Sums of squares for a spin-½ chain with XIX, XX, YY and ZZ terms

Each site n ∈ ℤ has a spin ½, with Pauli matrices Xₙ, Yₙ, Zₙ, and

H = Σₙ [XₙXₙ₊₂ + XₙXₙ₊₁ − 0.5 YₙYₙ₊₁ + ZₙZₙ₊₁].

Bound the ground-state energy per site, e, by writing H as a constant plus squares.

Bounds are rounded outwards (lower ones down, upper ones up), but values after ≈ are rounded to the nearest. Gaps come from the printed numbers.

Term by term, e ≥ −3.5. Anticommuting terms do better: (X₁X₃ − 0.5Y₁Y₂ + Z₂Z₃)² = 2.25, which leaves X₁X₂, so e ≥ −1.5 − 1 = −2.5.

A square A†A has a nonnegative mean, and a Pauli string's lies in [−1, 1]. Write ≃ for equality once summed over translates.
A = 11 + 3X₁X₂ − 2Y₁Y₂ + 8Z₁Z₂ + X₂X₃ + 8X₁X₃ has A†A = 263 + 114X₁X₂ − 92Y₁Y₂ + 188Z₁Z₂ + 70X₂X₃ + 182X₁X₃ ≃ 263 + 184X₁X₂ − 92Y₁Y₂ + 188Z₁Z₂ + 182X₁X₃.
The summand of H is then ≃ (1/184) A†A − 263/184 − (1/46) Z₁Z₂ + (1/92) X₁X₃, so e ≥ −263/184 − 1/46 − 1/92 = −269/184 ≈ −1.4620.

A better choice:
B = 12 + 5Z₂Z₃ + 5Z₃Z₄ − 3Y₁Y₃ + 8X₃X₅ has B†B = 267 + 120Z₂Z₃ + 120Z₃Z₄ − 72Y₁Y₃ + 50Z₂Z₄ + 192X₃X₅ ≃ 267 + 240Z₁Z₂ + 192X₁X₃ − 72Y₁Y₃ + 50Z₁Z₃.
C = 9 + 8X₁X₂ − 4Y₁Y₂ + 3Z₁Z₂ + 8X₂X₃ − 4Y₂Y₃ + 3Z₂Z₃ + 8X₁X₃ + 3Y₁Y₃ − 2Z₁Z₃ has C†C = 336 + 296X₁X₂ − 144Y₁Y₂ + 106Z₁Z₂ + 296X₂X₃ − 144Y₂Y₃ + 106Z₂Z₃ + 284X₁X₃ + 118Y₁Y₃ − 66Z₁Z₃ ≃ 336 + 592X₁X₂ − 288Y₁Y₂ + 212Z₁Z₂ + 284X₁X₃ + 118Y₁Y₃ − 66Z₁Z₃.
The summand of H is then ≃ 0.00267 B†B + 0.00169 C†C − 1.28073 − 0.00048 X₁X₂ − 0.01328 Y₁Y₂ + 0.00092 Z₁Z₂ + 0.0074 X₁X₃ − 0.00718 Y₁Y₃ − 0.02196 Z₁Z₃, so e ≥ −1.33195, after subtracting the sizes of the leftover strings.

Matrix-product states of bond dimension χ give e ≤ −1.139 (χ = 2), −1.163 (χ = 4) and −1.167 (χ = 8 to 32). From its unrounded means, the best has ⟨B†B⟩ = 35 and ⟨C†C⟩ = 25. With their weights these contribute 0.093 + 0.042 = 0.135 to its excess of about 0.165 over −1.33195, and the leftover strings the rest. The best product state found has −1.015, which puts the correlation energy at about 0.152. Gaps to −1.167 below are fractions of that.

A semidefinite program finds the best squares built from all strings, of limited length, in a window of sites, with leftover terms of H bounded by their size:

most factors | most sites spanned | window | strings | e ≥ | gap | time
1 | 1 | 4 | 13 | −2.62501 | 959% | 0.02 s
1 | 1 | 12 | 37 | −2.62501 | 959% | 0.02 s
2 | 2 | 4 | 40 | −1.419 | 166% | 0.02 s
2 | 2 | 10 | 112 | −1.353 | 122% | 0.07 s
2 | 3 | 6 | 100 | −1.285 | 78% | 0.06 s
3 | 3 | 4 | 112 | −1.418 | 165% | 0.04 s
3 | 3 | 6 | 208 | −1.232 | 43% | 0.2 s
2 | 3 | 10 | 184 | −1.263 | 63% | 0.3 s
3 | 3 | 8 | 304 | −1.219 | 34% | 0.8 s
3 | 3 | 12 | 496 | −1.206 | 26% | 4 s
3 | 4 | 6 | 397 | −1.224 | 38% | 0.7 s
4 | 4 | 6 | 640 | −1.224 | 38% | 2 s

So −1.206 ≤ e ≤ −1.167. The lower bound comes from the row (3, 3, 12), by a separate certificate that is not printed.

uncertified mean | best row's optimum | trial state
XₙXₙ₊₂ | −0.559 | −0.397
XₙXₙ₊₁ | −0.034 | −0.056
YₙYₙ₊₁ | −0.011 | −0.036
ZₙZₙ₊₁ | −0.618 | −0.733
YₙYₙ₊₂ | 0.273 | 0.256
ZₙZₙ₊₂ | 0.634 | 0.766